Raising a lower bound with T1 and T2 operators, a few at a time: 4 electrons in 4 orbitals of [CH₂=CH···H···CHO]⁺ with H1 1.48 Å from C2 and 1.22 Å from C7

The reacting complex [CH₂=CH···H···CHO]⁺, with H1 1.48 Å from C2 and 1.22 Å from C7, in a straight line. We keep 4 electrons in 4 localized RHF/6-31G orbitals, and freeze the other 26. Filled in the mean field: 1 = σ(C2–H1–C7), 2 = p(O). Empty: 3 = σ*(H1–C7), 4 = σ*(H1–C2).

Let a_p and b_p remove an up and a down electron from orbital p, and E_pq = a_p†a_q + b_p†b_q. Then H = Σ h_pq E_pq + ½ Σ (pq|rs) (E_pq E_rs − δ_qr E_ps) is defined by these rounded integrals, with h_pq = h_qp and (pq|rs) = (qp|rs) = (rs|pq). Any others are set to zero. That can drop small repulsion integrals. With that and the rounding, this H is only a model of the active space. Energies are in millihartree.
h11 = −2078, h22 = −2018, h33 = −1394, h44 = −1149, h12 = 125, h13 = 44, h14 = −164, h23 = 10, h24 = −70, h34 = 231
(11|11) = 581, (11|22) = 285, (11|33) = 555, (11|44) = 423, (22|22) = 688, (22|33) = 388, (22|44) = 224, (33|33) = 621, (33|44) = 350, (44|44) = 591
(12|12) = 15, (13|13) = 132, (14|14) = 89, (23|23) = 59, (24|24) = 33, (34|34) = 31
(11|12) = −2, (11|13) = 52, (11|14) = 81, (11|23) = 67, (11|24) = −22, (11|34) = 49, (22|12) = −29, (22|13) = −50, (22|14) = 37, (22|23) = −108, (22|24) = 96, (22|34) = −45, (33|12) = −27, (33|13) = −19, (33|14) = 104, (33|23) = 57, (33|24) = 8, (33|34) = 19, (44|12) = 35, (44|13) = 67, (44|14) = −76, (44|23) = 27, (44|24) = −65, (44|34) = 51
(12|13) = 36, (12|14) = −19, (12|23) = −3, (12|24) = −9, (12|34) = 13, (13|23) = −2, (13|24) = −11, (13|34) = 52, (14|23) = 15, (14|24) = 24, (14|34) = 7, (23|24) = −31, (23|34) = 14, (24|34) = −14

E₀ is the lowest energy of this finite-basis H for N↑ = 2 up and N↓ = 2 down electrons. Write u_p = a_p†a_p and d_p = b_p†b_p for the occupations. ⟨H⟩ is linear in the moments, the expectation values of normal-ordered products, which make up the reduced density matrices (RDMs). As H is real, we can take the state to be real, so that a product and its adjoint have the same moment. We also average every state over exchanging up and down, so that ⟨d1⟩ = ⟨u1⟩ and so on. Minimizing ⟨H⟩ over all values of the moments that meet a chosen set of necessary conditions is a semidefinite program, and gives a lower bound (the variational 2-RDM method, or bootstrap).

The N-representability conditions that we impose are:
- Sum rules: ⟨(N↑ − 2)X⟩ = ⟨(N↓ − 2)X⟩ = 0, where X is 1, a_p†a_q or b_p†b_q.
- The square O†O has ⟨O†O⟩ ≥ 0 for every real combination O of the operators in a chosen basis, so that their moment matrix ⟨A†B⟩ is positive semidefinite. It has a block for each way of changing N↑ and N↓, up to exchanging them: a†a (with b†b and 1), a†b, aa, ba, a†a†, a†b†, a and a†. Complete blocks give the P (pair), Q (hole pair) and G (particle–hole) conditions.

For a cubic operator O, the three-body terms cancel in the anticommutator {O†, O} = O†O + OO†, which we take as its square. So ⟨{O†, O}⟩ ≥ 0 is one more condition on the same moments (Erdahl). Cubic operators in the basis get blocks of their own, with entries ⟨{A†, B}⟩. The blocks are a†aa (with b†ba) and b†aa, which if complete give the T2 condition, and aaa and baa, which give T1. As in the T2′ condition, block a†aa can also take linear operators L′ and L″, through ⟨(O + L′)†(O + L′) + (O + L″)(O + L″)†⟩ ≥ 0.

This H is small enough to diagonalize, so we do that first. To make a trial state, we take the main kets of the exact lowest state, and optimize and round their amplitudes. This trial state, which we don't normalize, gives an upper bound. In its kets, pq creates the singlet pair a_p†b_q† + a_q†b_p†, and pp creates a_p†b_p†.
ψ = 1000|11 22⟩ − 76|22 33⟩ − 65|22 44⟩ − 43|11 33⟩ − 38|11 44⟩ + 37|11 34⟩ − 33|11 24⟩ + 33|12 44⟩ + 19|13 24⟩ + 19|22 34⟩ + 17|11 23⟩ − 11|14 22⟩ − 5|13 22⟩ + 5|33 44⟩ + 3|12 33⟩ + 3|14 33⟩ − 3|23 44⟩ + 3|24 33⟩
Its energy is U ≈ −5837.929, and its correlation energy, counted from its first ket, is 25. The orbitals hold 1.98, 1.98, 0.02 and 0.02 electrons. By the gap we mean U minus the lower bound, and by a gain or loss a rise or fall of the lower bound. We also use E₀ to judge our progress and decide when to stop.

We start with every linear and quadratic operator in the basis. The bound is then −5838.717.

At each step we look for single operators or small groups that would rule out the current minimizer, and shortlist them, mainly by cheap estimates that use ψ. We try each candidate by solving again, and keep the one that raises the bound most per operator. Those that we show or work through are picked afterwards: the winner, and a sample that favours large gains and violations. Choices are made before rounding, and ties or very near ties are broken arbitrarily. Gains, losses and computed bounds follow from the rounded gaps, so a very small gain or loss shows as zero. Moments, matrix entries, weights and other diagnostics are each rounded from unrounded values, so they can disagree in the last digits, or show as zero when small. Numbers are computed in floating point unless they are called proved. Proved bounds are rounded outwards, and the windows between them come from the printed numbers, as do percentages. By the minimizer we mean the optimal moments, taken near their analytic centre if they aren't unique.

The dual solution is a certificate: it writes ⟨H⟩ as the bound plus nonnegative terms, such as weighted squares. A term's slack is its value in ψ, so the slacks add up to the gap and show where the bound, or ψ, falls short. In a tight certificate, an operator's square can therefore have a large weight only if the operator nearly annihilates ψ. A certificate's split into squares isn't unique, so squares that we quote in different places can come from different splits. If a square averages to −v at the minimizer, forcing it up to zero should raise the bound by about kv²/2, where k is its stiffness. A new operator often gains more than that, since it allows other squares too. One extra solve gives the stiffness of every square: 1/k = gᵀ(∇²Φ)⁻¹g, where g is the gradient of that average with respect to the independent moments, and Φ = −μ Σ log det is the interior-point solver's barrier, summed over the blocks and scalar inequalities, at the central path's point with μ = gap/200.

Step 1. The gap is 0.788. We try 18 candidates, and show 7.
Terms with most slack, taking at most one from each block: the square of a1†a3 + b1†b3 − 0.23 a2†a4 − 0.3 + … with weight 181 has 0.10; the square of b3a3 − 0.92 b3a1 − 0.92 b1a3 − 0.63 b4a1 + … with weight 115 has 0.09.
add | lowest eigenvector of the enlarged matrix | eigenvalue −v | eigenvector's square in ψ | k | kv²/2 | gain
b1†a2a1, b1†a3a2, b2†a3a1 | 0.8 b1†a2a1 + 0.4 b2†a3a1 + 0.4 b1†a3a2 | −0.00024 | 0.00044 | 400000 | 0.012 | 0.013
b1†a2a1, b1†a4a2, b2†a3a1, b2†a4a1, b4†a2a1 | 0.8 b1†a4a2 + 0.4 b1†a2a1 + 0.4 b2†a4a1 + 0.3 b2†a3a1 + … | −0.0013 | 0.00028 | 280000 | 0.24 | 0.271
b1†a2a1, b1†a4a2, b2†a4a1, b4†a4a1 | 0.7 b1†a2a1 + 0.5 b1†a4a2 + 0.4 b2†a4a1 − 0.2 b4†a4a1 | −0.00069 | 0.00040 | 420000 | 0.10 | 0.107
b3†a4a2, b3†a4a3, b4†a3a1, b4†a3a2 | 0.6 b3†a4a2 + 0.6 b4†a3a2 − 0.5 b3†a4a3 − 0.3 b4†a3a1 | −0.0010 | 0.00017 | 380000 | 0.19 | 0.176
b3a2a1, b3a3a1, b4a4a1, b4a4a2 | 0.6 b3a3a1 − 0.6 b4a4a1 + 0.5 b3a2a1 − 0.3 b4a4a2 | −0.0010 | 0.00017 | 380000 | 0.19 | 0.176
b1a3a1, b4a3a1, b2a3a2, b4a3a2, b1a4a3 | 0.7 b1a4a3 − 0.6 b1a3a1 + 0.4 b2a3a2 − 0.3 b4a3a1 + … | −0.00087 | 0.00042 | 290000 | 0.11 | 0.127
b1a3a1, b2a3a2, b2a4a2, b1a4a3, b4a4a3 | 0.8 b1a3a1 − 0.4 b1a4a3 − 0.4 b2a3a2 + 0.3 b2a4a2 + … | −0.0013 | 0.00028 | 280000 | 0.24 | 0.271
We keep b1†a2a1, b1†a4a2, b2†a3a1, b2†a4a1 and b4†a2a1. To see why b1†a4a2 and b4†a2a1 go together, note that b1†a4a2|22 44⟩ = b4†a2a1|11 22⟩. These kets have amplitudes −65 and 1000 in ψ, so they cancel in b1†a4a2 + 0.065 b4†a2a1. Its square averages to 0.0037 in ψ, against 0.0079 for b1†a4a2 alone. The new certificate has b4†a2a1 in the square of b1†a4a2 + 0.55 b2†a4a1 + 0.52 b1†a2a1 + 0.05 b4†a2a1 + …, with weight 264, and its cross terms with b4†a2a1 supply 28 of the coefficient 178 of ⟨a1†b1†b4a4⟩ in ⟨H⟩.

Step 2. The gap is 0.517. We try 22 candidates, and show 8.
Slack in each block or other part of the certificate, leaving out any that rounds to zero: a†a 0.12, a†b 0.07, aa 0.01, ba 0.09, a†a† 0.01, a†b† 0.11, b†aa 0.11.
Terms with most slack: the square of b1†a4a2 + 0.55 b2†a4a1 + 0.52 b1†a2a1 + 0.32 b2†a3a1 + … with weight 264 has 0.11; the square of a1†b1† + 0.98 a2†b2† − 0.59 a2†b3† − 0.59 a3†b2† + … with weight 142 has 0.07; the square of b3a3 − 0.65 b3a1 − 0.65 b1a3 − 0.34 b4a1 + … with weight 132 has 0.06.
For A = b1†a2a1, B = b4†a3a1, C = b3†a3a2 and D = b4†a2a1,
⟨{A†, A}⟩ = ⟨u1⟩ + ⟨u1u2⟩ − ⟨u1d1⟩ − ⟨u1d2⟩ = 0.000706
⟨{A†, B}⟩ = −⟨a1†b3†b2a4⟩ = −0.00181, ⟨{B†, B}⟩ = ⟨u4⟩ + ⟨u1u3⟩ − ⟨u1d4⟩ − ⟨u3d4⟩ = 0.00710
⟨{A†, C}⟩ = ⟨a1†b3†b1a3⟩ = 0.00062, ⟨{B†, C}⟩ = −⟨a1†b3†b4a2⟩ = −0.00310, ⟨{C†, C}⟩ = ⟨u3⟩ + ⟨u2u3⟩ − ⟨u2d3⟩ − ⟨u3d3⟩ = 0.00241
⟨{A†, D}⟩ = ⟨a1†a4⟩ − ⟨d1a1†a4⟩ − ⟨d2a1†a4⟩ = 0.0113, ⟨{B†, D}⟩ = ⟨u1a2†a3⟩ − ⟨d4a2†a3⟩ = 0.0182, ⟨{C†, D}⟩ = ⟨a1†b3†b4a3⟩ = 0.0003, ⟨{D†, D}⟩ = ⟨u4⟩ + ⟨u1u2⟩ − ⟨u1d4⟩ − ⟨u2d4⟩ = 0.98
So O = A + 0.4B + 0.3C − 0.02D has ⟨{O†, O}⟩ = −0.00012, against 0.00014 in ψ.
Adding b3†a3a2 and b4†a3a1 would give the enlarged matrix the lowest eigenvalue −0.00027, whose eigenvector's square has stiffness 620000, which suggests a gain of 0.023. They gain 0.025, and separately they gain 0.000 and 0.010.
Other candidates:
add | eigenvector | −v | in ψ | k | kv²/2 | gain
b1†a4a1 | 0.9 b1†a4a1 − 0.2 b1†a4a2 − 0.2 b2†a4a1 + 0.2 b2†a3a1 + … | −0.00017 | 0.00012 | 530000 | 0.008 | 0.013
b1†a4a1, b3†a4a1 | 0.8 b1†a4a1 − 0.5 b1†a4a2 − 0.3 b2†a4a1 + 0.2 b1†a2a1 + … | −0.00041 | 0.00011 | 600000 | 0.050 | 0.098
b1†a3a2 | 0.6 b1†a4a2 + 0.6 b1†a2a1 + 0.4 b2†a3a1 + 0.2 b1†a3a2 + … | −0.000093 | 0.00015 | 3900000 | 0.017 | 0.028
b1†a4a3 | 0.8 b1†a4a2 + 0.5 b2†a4a1 + 0.3 b2†a3a1 + 0.019 b1†a4a3 + … | −0.00016 | 0.00018 | 1200000 | 0.015 | 0.033
b2†a4a3, b4†a3a1 | 0.7 b1†a2a1 − 0.5 b1†a4a2 + 0.3 b4†a3a1 − 0.3 b2†a4a1 + … | −0.00026 | 0.000040 | 650000 | 0.022 | 0.024
b3†a2a1 | 0.8 b1†a4a2 + 0.4 b1†a2a1 + 0.4 b2†a3a1 − 0.022 b3†a2a1 + … | −0.00020 | 0.000092 | 6500000 | 0.13 | 0.086
b3†a3a1 | 0.7 b1†a4a2 + 0.4 b1†a2a1 + 0.4 b2†a4a1 + 0.1 b3†a3a1 + … | −0.000032 | 0.00022 | 14000000 | 0.007 | 0.010
We keep b3†a2a1, which takes two electrons from σ(C2–H1–C7) and p(O) and puts one into σ*(H1–C7). The new certificate has b3†a2a1 in the square of b1†a4a2 + 0.52 b1†a2a1 + 0.51 b2†a3a1 − 0.025 b3†a2a1 + …, with weight 314.

Step 3. The gap is 0.431. We try 22 candidates, and show 9.
The minimizer has ⟨u1d4⟩ = 0.0058 (0.0054 in ψ). For A = b1†a4a1, B = b2†a3a1, C = b4†a2a1 and D = b1†a4a3,
⟨{A†, A}⟩ = ⟨u1⟩ + ⟨u1u4⟩ − ⟨u1d1⟩ − ⟨u1d4⟩ = 0.00143
⟨{A†, B}⟩ = −⟨a1†b3†b4a2⟩ = −0.00317, ⟨{B†, B}⟩ = ⟨u2⟩ + ⟨u1u3⟩ − ⟨u1d2⟩ − ⟨u2d3⟩ = 0.0081
⟨{A†, C}⟩ = −⟨a1†b2†b4a4⟩ = 0.0320, ⟨{B†, C}⟩ = −⟨a2†b2†b4a3⟩ = −0.040, ⟨{C†, C}⟩ = ⟨u4⟩ + ⟨u1u2⟩ − ⟨u1d4⟩ − ⟨u2d4⟩ = 0.98
⟨{A†, D}⟩ = −⟨d1a1†a3⟩ + ⟨u4a1†a3⟩ = 0.004, ⟨{B†, D}⟩ = ⟨a1†b1†b4a2⟩ = −0.003, ⟨{C†, D}⟩ = 0, ⟨{D†, D}⟩ = ⟨u1⟩ − ⟨u1d3⟩ − ⟨u1d4⟩ + ⟨u3u4⟩ = 0.98
So O = A + 0.3B − 0.02C − 0.003D has ⟨{O†, O}⟩ = −0.00016, against 0.000062 in ψ.
Adding b1†a4a1 and b1†a4a3 would give eigenvalue −0.00039 and stiffness 640000, so we expect 0.049. They gain 0.094, and separately they gain 0.023 and 0.047.
Other candidates:
add | eigenvector | −v | in ψ | k | kv²/2 | gain
b1†a4a1 | 0.9 b1†a4a1 − 0.4 b1†a4a2 − 0.2 b2†a4a1 − 0.2 b1†a2a1 + … | −0.00024 | 0.000086 | 500000 | 0.014 | 0.023
b1†a4a1, b3†a3a2, b4†a3a1 | 0.6 b1†a4a1 − 0.5 b1†a4a2 + 0.4 b1†a2a1 + 0.3 b4†a3a1 + … | −0.00042 | 0.000073 | 630000 | 0.056 | 0.085
b1†a3a2 | 0.8 b1†a4a2 − 0.5 b1†a3a2 + 0.2 b2†a3a1 + 0.2 b2†a4a1 + … | −0.00020 | 0.000054 | 2100000 | 0.042 | 0.044
b1†a4a3 | 0.8 b1†a4a2 + 0.4 b2†a3a1 + 0.4 b2†a4a1 + 0.02 b1†a4a3 + … | −0.00021 | 0.000083 | 1100000 | 0.024 | 0.047
b2†a3a2 | 0.7 b1†a4a2 + 0.5 b2†a3a1 + 0.3 b1†a2a1 − 0.2 b2†a3a2 + … | −0.000024 | 0.000085 | 12000000 | 0.003 | 0.008
b3†a3a2 | 0.8 b1†a4a2 + 0.4 b2†a3a1 + 0.3 b2†a4a1 + 0.08 b3†a3a2 + … | −0.000010 | 0.00010 | 32000000 | 0.002 | 0.004
b4†a3a1 | 0.6 b1†a4a2 − 0.6 b1†a2a1 + 0.3 b2†a3a1 − 0.3 b4†a3a1 + … | −0.00024 | 0.00011 | 670000 | 0.019 | 0.022
b4†a3a2 | 0.8 b1†a4a2 + 0.4 b2†a3a1 + 0.3 b2†a4a1 − 0.08 b4†a3a2 + … | −0.000042 | 0.000094 | 18000000 | 0.016 | 0.018
We keep b1†a4a1 and b1†a4a3. The new certificate has b1†a4a3 in the square of b1†a4a2 − 0.49 b1†a4a1 + 0.42 b2†a4a1 + 0.016 b1†a4a3 + …, with weight 347.

Step 4. The gap is 0.337. We try 22 candidates, and show 9.
Slack by part: a†a 0.106, a†b 0.054, aa 0.007, ba 0.066, a†a† 0.007, a†b† 0.074, b†aa 0.023.
Terms with most slack: the square of a2†b2† + 0.72 a1†b1† − 0.6 a2†b3† − 0.6 a3†b2† + … with weight 133 has 0.05; the square of a1†b3 + 0.62 a2†b4 − 0.33 a2†b3 − 0.3 a2†b2 + … with weight 339 has 0.05.
The minimizer has ⟨d1a2†a3⟩ = 0.0153 (0.0149 in ψ; coefficient 268 in ⟨H⟩, counting every term with this moment). For A = b1†a3a1, B = b1†a2a1, C = b2†a3a1 and D = b3†a2a1,
⟨{A†, A}⟩ = ⟨u1⟩ + ⟨u1u3⟩ − ⟨u1d1⟩ − ⟨u1d3⟩ = 0.00092
⟨{A†, B}⟩ = ⟨u1a2†a3⟩ − ⟨d1a2†a3⟩ = −0.00035, ⟨{B†, B}⟩ = ⟨u1⟩ + ⟨u1u2⟩ − ⟨u1d1⟩ − ⟨u1d2⟩ = 0.00074
⟨{A†, C}⟩ = ⟨a1†a2⟩ − ⟨d1a1†a2⟩ − ⟨d3a1†a2⟩ = −0.00208, ⟨{B†, C}⟩ = −⟨a1†b3†b2a2⟩ = −0.00010, ⟨{C†, C}⟩ = ⟨u2⟩ + ⟨u1u3⟩ − ⟨u1d2⟩ − ⟨u2d3⟩ = 0.00797
⟨{A†, D}⟩ = −⟨a1†b2†b3a3⟩ = 0.0029, ⟨{B†, D}⟩ = ⟨a1†a3⟩ − ⟨d1a1†a3⟩ − ⟨d2a1†a3⟩ = 0.0046, ⟨{C†, D}⟩ = −⟨a2†b2†b3a3⟩ = 0.0426, ⟨{D†, D}⟩ = ⟨u3⟩ + ⟨u1u2⟩ − ⟨u1d3⟩ − ⟨u2d3⟩ = 0.98
So O = A + 0.6B + 0.4C − 0.02D has ⟨{O†, O}⟩ = −0.00019, against 0.00029 in ψ.
Adding b1†a3a1 would give eigenvalue −0.00032 and stiffness 1100000, so we expect 0.056. It gains 0.048.
Other candidates:
add | eigenvector | −v | in ψ | k | kv²/2 | gain
b2†a4a3, b3†a3a1, b3†a4a1, b3†a4a2, b3†a4a3 | 0.6 b3†a4a1 + 0.5 b3†a4a3 + 0.4 b3†a3a1 − 0.3 b1†a4a1 + … | −0.00043 | 0.000012 | 1500000 | 0.14 | 0.253
b3†a3a1 | 0.9 b1†a2a1 + 0.4 b3†a3a1 + 0.1 b1†a4a1 − 0.1 b2†a4a1 + … | −0.00016 | 0.000016 | 1900000 | 0.024 | 0.028
b4†a3a1 | 0.9 b1†a2a1 + 0.3 b1†a4a1 + 0.3 b4†a3a1 − 0.2 b1†a4a2 + … | −0.00010 | 0.00013 | 1500000 | 0.008 | 0.009
b1a3a1, b2a3a1, b1a3a2, b3a3a2, b4a4a2 | 0.7 b2a3a1 − 0.6 b1a3a2 + 0.3 b3a3a2 − 0.3 b4a4a2 + … | −0.00018 | 0.00012 | 730000 | 0.012 | 0.013
b2a3a1, b4a3a1, b4a4a1, b4a4a3 | 0.9 b2a3a1 − 0.3 b4a3a1 + 0.1 b4a4a1 − 0.03 b4a4a3 | −0.00024 | 0.000017 | 690000 | 0.020 | 0.024
b2a3a1, b1a3a2, b3a3a2, b4a4a2 | 0.7 b1a3a2 − 0.6 b2a3a1 − 0.3 b3a3a2 + 0.3 b4a4a2 | −0.000092 | 0.00021 | 650000 | 0.003 | 0.003
b3a3a1, b2a4a1, b4a4a1, b1a4a2, b4a4a2 | 0.6 b1a4a2 + 0.5 b3a3a1 − 0.5 b4a4a1 − 0.3 b2a4a1 + … | −0.00020 | 0.00015 | 370000 | 0.007 | 0.009
b2a4a1, b1a4a2, b2a4a2, b4a4a2 | 0.9 b1a4a2 − 0.3 b2a4a1 − 0.2 b4a4a2 + 0.1 b2a4a2 | −0.000041 | 0.00031 | 900000 | 0.001 | 0.001
We keep b2†a4a3, b3†a3a1, b3†a4a1, b3†a4a2 and b3†a4a3.

Step 5. The gap is 0.084. We try 16 candidates, and show 6.
Slack by part: a†a 0.021, a†b 0.022, ba 0.018, a†b† 0.015, b†aa 0.008.
For A = b3†a4a2, B = b4†a3a2, C = b3†a3a1 and D = b1†a4a3,
⟨{A†, A}⟩ = ⟨u3⟩ + ⟨u2u4⟩ − ⟨u2d3⟩ − ⟨u3d4⟩ = 0.007154
⟨{A†, B}⟩ = −⟨a3†b3†b4a4⟩ = −0.006701, ⟨{B†, B}⟩ = ⟨u4⟩ + ⟨u2u3⟩ − ⟨u2d4⟩ − ⟨u3d4⟩ = 0.008137
⟨{A†, C}⟩ = ⟨a1†a3†a4a2⟩ = 0.001413, ⟨{B†, C}⟩ = −⟨a1†b4†b3a2⟩ = −0.000636, ⟨{C†, C}⟩ = ⟨u3⟩ + ⟨u1u3⟩ − ⟨u1d3⟩ − ⟨u3d3⟩ = 0.001945
⟨{A†, D}⟩ = −⟨a1†b2†b3a3⟩ = 0.00263, ⟨{B†, D}⟩ = ⟨a1†b2†b4a4⟩ = −0.03191, ⟨{C†, D}⟩ = ⟨a1†b1†b4a3⟩ = 0.01781, ⟨{D†, D}⟩ = ⟨u1⟩ − ⟨u1d3⟩ − ⟨u1d4⟩ + ⟨u3u4⟩ = 0.978
So O = A + 0.9B − 0.8C + 0.04D has ⟨{O†, O}⟩ = −0.000079, against 0.00012 in ψ.
Adding b4†a3a2 would give eigenvalue −0.00011 and stiffness 1600000, so we expect 0.010. It gains 0.013.
Other candidates:
add | eigenvector | −v | in ψ | k | kv²/2 | gain
b4†a3a1 | 0.6 b4†a3a1 − 0.5 b3†a3a1 − 0.4 b1†a4a1 + 0.3 b3†a4a3 + … | −0.00012 | 0.000001 | 2000000 | 0.014 | 0.018
b1†a3a1 | 0.8 b1†a3a1 − 0.4 b1†a4a1 + 0.2 b2†a3a1 + 0.2 b3†a4a1 + … | −0.00010 | 0.000001 | 2800000 | 0.014 | 0.018
b2†a2a1 | 0.5 b3†a3a1 + 0.5 b2†a2a1 + 0.4 b1†a4a1 + 0.4 b1†a2a1 + … | −0.000037 | 0.0000022 | 4300000 | 0.003 | 0.005
b4†a4a2 | 0.7 b4†a4a2 − 0.5 b3†a4a3 + 0.3 b3†a3a1 + 0.2 b2†a3a1 + … | −0.000080 | 0.0000039 | 3100000 | 0.010 | 0.018
b4†a4a3 | 0.5 b3†a4a1 + 0.5 b4†a4a3 + 0.4 b3†a3a1 + 0.4 b3†a4a3 + … | −0.000032 | 0.0000014 | 6600000 | 0.003 | 0.007
We keep b4†a3a1, which takes two electrons from σ(C2–H1–C7) and σ*(H1–C7) and puts one into σ*(H1–C2). Note that (b4†a3a1)†|22 44⟩ = (b1†a4a3)†|11 22⟩. These kets have amplitudes −65 and 1000 in ψ, so they cancel in the adjoint of b4†a3a1 + 0.065 b1†a4a3. Its square averages to 0.0031 in ψ, against 0.0073 for b4†a3a1 alone. The new certificate has b4†a3a1 in the square of b4†a3a1 − 0.98 b3†a3a1 − 0.54 b1†a4a1 − 0.12 b2†a3a1 + …, with weight 127, and its cross terms with b4†a3a1 supply 30 of the coefficient 32 of ⟨d3a2†a4⟩ in ⟨H⟩.

Step 6. The gap is 0.066. We try 11 candidates, and show 8.
Terms with most slack: the square of b4a4 − 0.8 b4a1 − 0.8 b1a4 − 0.44 b3a1 + … with weight 132 has 0.008; the square of a1†a3 + b1†b3 − 0.62 a2†a4 − 0.62 b2†b4 + … with weight 73 has 0.008; the square of a2†b2† + 0.59 a1†b1† − 0.29 a1†b2† − 0.29 a2†b1† + … with weight 371 has 0.008.
add | eigenvector | −v | in ψ | k | kv²/2 | gain
b1†a3a1 | 0.7 b1†a3a1 + 0.4 b3†a3a1 − 0.3 b4†a3a1 + 0.3 b2†a3a1 + … | −0.000088 | 0.0000018 | 2900000 | 0.011 | 0.013
b1†a3a2 | 0.8 b1†a3a2 − 0.4 b1†a4a2 + 0.2 b3†a4a1 − 0.2 b1†a2a1 + … | −0.000038 | 0.0000010 | 6400000 | 0.005 | 0.008
b2†a3a2 | 0.6 b2†a3a2 + 0.4 b4†a3a1 − 0.4 b3†a4a3 + 0.3 b1†a2a1 + … | −0.000041 | 0.0000038 | 5800000 | 0.005 | 0.008
b2†a4a2, b3†a3a2 | 0.7 b3†a3a2 − 0.6 b2†a4a2 + 0.3 b3†a4a3 + 0.2 b1†a2a1 + … | −0.00013 | 0.000003 | 2500000 | 0.021 | 0.024
b3†a3a2 | 0.7 b3†a3a2 + 0.5 b3†a4a3 + 0.3 b3†a3a1 − 0.2 b2†a3a1 + … | −0.000071 | 0.0000024 | 4700000 | 0.012 | 0.014
b4†a4a1 | 0.7 b4†a4a1 + 0.4 b1†a4a2 − 0.3 b3†a4a3 − 0.2 b1†a2a1 + … | −0.000026 | 0.0000006 | 3900000 | 0.001 | 0.002
b4†a3a2 | 0.6 b3†a3a1 − 0.5 b4†a3a2 − 0.4 b3†a4a2 + 0.3 b3†a4a1 + … | −0.000059 | 0.0000010 | 3600000 | 0.006 | 0.008
b4†a4a2 | 0.7 b4†a4a2 − 0.5 b3†a4a3 + 0.3 b2†a3a1 + 0.2 b1†a4a1 + … | −0.00010 | 0.000003 | 2700000 | 0.014 | 0.017
We keep b4†a4a2, which takes two electrons from p(O) and σ*(H1–C2) and puts one into σ*(H1–C2). Note that (b4†a4a2)†|11 34⟩ = −(b2†a4a3)†|11 22⟩. These kets have amplitudes 37 and 1000 in ψ, so they cancel in the adjoint of b4†a4a2 + 0.037 b2†a4a3. Its square averages to 0.00049 in ψ, against 0.0018 for b4†a4a2 alone. The new certificate has b4†a4a2 in the square of b4†a4a2 − 0.7 b3†a4a3 + 0.65 b3†a3a1 + 0.39 b3†a4a1 + …, with weight 160.

With 15 operators added, the bound is −5837.978 and the gap is 0.049. We stop here, because little is left to gain in this way.

To judge what completing one block would gain, we can add up kv²/2 over the negative eigenvectors that it would have at the last minimizer:
block | lowest eigenvalue | Σ kv²/2 | gain
a†aa | −0.00019 | 0.14 | 0.042
b†aa | −0.00010 | 0.036 | 0.028
aaa | 0 | 0 | 0.000
baa | −0.00010 | 0.036 | 0.028
Completing every cubic block would leave a gap of 0.007.

To see which of the first 5 choices still matter, we take each out of the final basis in turn:
operators | gain when added | loss if removed now
b1†a2a1, b1†a4a2, b2†a3a1, b2†a4a1, b4†a2a1 | 0.271 | 0.336
b3†a2a1 | 0.086 | 0.035
b1†a4a1, b1†a4a3 | 0.094 | 0.226
b2†a4a3, b3†a3a1, b3†a4a1, b3†a4a2, b3†a4a3 | 0.253 | 0.261
b4†a3a1 | 0.018 | 0.017

Call an orbital full if it holds over 1.5 electrons in ψ, empty if under 0.5, and otherwise half-full. This is what the bound loses when a whole class of operators is taken out of the basis, leaving aside the constant and any linear operators:
takes electrons from | puts them into | operators | loss
full, full | full | 1 | 0.013
empty, full | full | 4 | 0.290
empty, empty | full | 2 | 0.183
full, full | empty | 2 | 0.097
empty, full | empty | 5 | 0.267
empty, empty | empty | 1 | 0.026

A cheaper search takes the candidate with the highest score per operator at each step, without trying the others. Let −v be the lowest eigenvalue that the candidate's block would have at the minimizer, and s the average in ψ of that eigenvector's square. From the same start, each score picks up to 13 operators, and stops sooner if it finds no candidate that fits. These are its picks, and the gap after each:
By the violation v: b3†a4a2, b3†a4a3, b4†a3a1 and b4†a3a2 → 0.612; b2†a4a3 → 0.551; b3†a3a2 → 0.509; b4†a4a2 → 0.484; b1†a3a2 → 0.418; b1†a4a2 → 0.371; b3†a4a1 → 0.296; b1†a4a3 and b2†a3a1 → 0.165; b4†a4a3 → 0.136.
By the relative violation v/(v + s): b3†a4a2, b3†a4a3, b4†a3a1 and b4†a3a2 → 0.612; b4†a4a2 → 0.579; b1†a4a3 → 0.550; b3†a3a1 → 0.526; b2†a4a3 → 0.406; b2†a2a1 → 0.367; b4†a4a1 → 0.311; b1†a2a1 → 0.300; b3†a3a2 → 0.256; b3†a2a1 → 0.248.
By their product v²/(v + s): b3†a4a2, b3†a4a3, b4†a3a1 and b4†a3a2 → 0.612; b2†a4a3 → 0.551; b3†a3a2 → 0.509; b4†a4a2 → 0.484; b1†a3a2 → 0.418; b1†a2a1 → 0.376; b1†a4a2 and b3†a4a1 → 0.259; b2†a2a1 → 0.228; b2†a3a2 → 0.209.
By the estimate kv²/2, capped at gap × v/(v + s): b3†a4a2, b3†a4a3, b4†a3a1 and b4†a3a2 → 0.612; b2†a4a3 → 0.551; b1†a4a3 → 0.500; b3†a3a2 → 0.453; b2†a3a1 and b3†a4a1 → 0.329; b4†a2a1 → 0.256; b3†a3a1 → 0.174; b1†a4a1 → 0.127; b3†a2a1 → 0.088.
The search above, which also tried larger groups, left 0.084 after 13 operators.

The sum-of-squares certificate for the conditions that we chose, rounded to rational numbers and verified in exact arithmetic, proves E₀ ≥ −5837.979. These are some of its main squares:
weight | operator | slack
597 | b3†a4a1 + 0.55 b3†a3a1 + 0.45 b3†a4a2 − 0.39 b1†a4a1 + … | 0.001
321 | b1†a4a1 − 0.45 b3†a4a3 + 0.41 b2†a3a1 + 0.26 b3†a3a1 + … | 0.001
227 | b1†a2a1 + 0.27 b3†a3a1 − 0.16 b4†a4a2 + 0.14 b4†a3a1 + … | 0.0005
191 | b1†a4a2 + 0.45 b2†a4a1 + 0.43 b2†a3a1 − 0.32 b4†a3a1 + … | 0.0003
161 | b3†a3a1 − 0.83 b4†a3a1 + 0.37 b4†a4a2 + 0.18 b3†a4a3 + … | 0.0002
129 | b3†a4a3 − 0.94 b4†a4a2 − 0.33 b2†a3a1 + 0.2 b3†a4a2 + … | 0.001
Since b2†a3a1 puts an electron into the nearly full p(O), and its adjoint puts an electron into the nearly full σ(C2–H1–C7), both nearly annihilate ψ, and its square averages to only 0.0078 there.

With the trial state, we have proved −5837.979 ≤ E₀ ≤ −5837.929, a window of 0.050, or 0.20% of ψ's correlation energy. Our earlier diagonalization gave E₀ ≈ −5837.936, so the lower bound is off by 0.043 and the upper by 0.007.